Ising complete graph of six spins with a mode that stretches one bond and shortens another

With Pauli matrices X, Y, Z, and no cut-off on the quanta, whose energy is the unit,
H = h + a†a + gV(a + a†), g = 0.5,
h = X₁ + X₂ + X₃ + X₄ + X₅ + X₆ + Z₁Z₂ + Z₁Z₃ + Z₁Z₄ + Z₁Z₅ + Z₁Z₆ + Z₂Z₃ + Z₂Z₄ + Z₂Z₅ + Z₂Z₆ + Z₃Z₄ + Z₃Z₅ + Z₃Z₆ + Z₄Z₅ + Z₄Z₆ + Z₅Z₆,
V = −Z₁Z₄ + Z₂Z₄.
Enclose the lowest energy E.

Bounds are rounded outwards (lower ones down, upper ones up). Gaps come from the printed numbers.

h has the lowest level −7.348. With |A|² = A†A, dropping |a + gV|² leaves h − 0.25V² ≥ −7.979, where
V² = 2 − 2Z₁Z₂.
The bound ignores the commutators
C = [h, V] = 2i(Y₁Z₄ + Z₁Y₄ − Y₂Z₄ − Z₂Y₄),
D = [V, C] = −4(X₁ + X₂) − 8X₄ + 8Z₁Z₂X₄,
C†C = 16 − 8(Y₁Y₂ + Z₁Z₂ − X₁X₄ − X₂X₄).

Eigenstates have ⟨[H, Va]⟩ = ⟨(C − V)a − gV²⟩ = 0. Adding cg times this and its adjoint turns the square into |a + g(1 − c)V − gcC|², and leaves h − g²[(1 + c²)V² − c(1 − c)D + c²C†C]. Its lowest level, a lower bound on E for any c, is at least −7.798 at c = 0.05, −7.680 at 0.1, −7.623 at 0.15, −7.627 at 0.2 and −7.692 at 0.25 (near the best of eleven values tried, 20 ms in all). For c = 0.15 the operator is
h − 0.255625V² + 0.031875D − 0.005625C†C = −0.60125 + 0.8725(X₁ + X₂) + X₃ + X₅ + X₆ + 0.745X₄ + 0.045(Y₁Y₂ − X₁X₄ − X₂X₄) + 1.55625Z₁Z₂ + Z₁Z₃ + Z₁Z₄ + Z₁Z₅ + Z₁Z₆ + Z₂Z₃ + Z₂Z₄ + Z₂Z₅ + Z₂Z₆ + Z₃Z₄ + Z₃Z₅ + Z₃Z₆ + Z₄Z₅ + Z₄Z₆ + Z₅Z₆ + 0.255Z₁Z₂X₄.

The adiabatic bound works with the coordinate q = (a + a†)/2 instead. The zero-point energy of an oscillator of frequency κ gives a†a ≥ (1 − κ²)q² − (1 − κ)/2, and what is left can be minimized at each q. The lowest level of h + qV is concave in q, so it lies above its chords, and its slope is at most 2 in size. At q = 0, ±0.2, …, ±1.2 it is at least −7.348, −7.376, −7.457, −7.589, −7.769, −7.99, −8.246. With κ = 0.55 the worst piece is −7.348 − 0.14q + 0.6975q² − 0.225, at q ≈ 0.100, so E ≥ −7.581. A finer and wider grid gives −7.560 at κ = 0.6, and a coherent state at q = 0 gives E ≤ −7.347.

Ritz gives −7.477 with 1 quantum, −7.5013 with 2 and −7.50747 with 4. From below, E ≥ x if every 64×64 pivot Fₙ = h + n − x − (n + 1)g²VFₙ₊₁⁻¹V is positive, where a completed square shows Fₙ ≥ n/2 for large n. With that and Ritz at 17 quanta, E is in [−7.5076325, −7.5076324] (0.1 s). Relative to the shift from h's level (≈ 0.160) the gaps are 295% (square), 72% (commutator) and 33% (adiabatic).

uncertified means | h | V² | D | C†C
lowest level at c = 0 | −7.29 | 2.77 | 17.02 | 28.45
at c = 0.15 | −7.31 | 2.62 | 16.31 | 28.49
Ritz state, with ⟨a†a⟩ ≈ 0.083 | −7.19 | 2.50 | 14.77 | 28.94

As g varies, with the lower bounds on the left:
g | square | commutator (c) | adiabatic (κ) | E | coherent state
0.125 | −7.384 | −7.364 (0.15) | −7.363 (0.97) | [−7.357, −7.356] | −7.347
0.25 | −7.494 | −7.411 (0.15) | −7.398 (0.9) | [−7.382, −7.381] | −7.347
0.375 | −7.687 | −7.495 (0.15) | −7.461 (0.8) | [−7.430, −7.429] | −7.347
0.5 | −7.979 | −7.623 (0.15) | −7.560 (0.6) | [−7.508, −7.507] | −7.347
0.75 | −8.922 | −8.077 (0.15) | −8.182 (0.15) | [−7.903, −7.902] | −7.719
1 | −10.417 | −9.645 (0.1) | −9.685 (0.05) | [−9.227, −9.226] | −9.199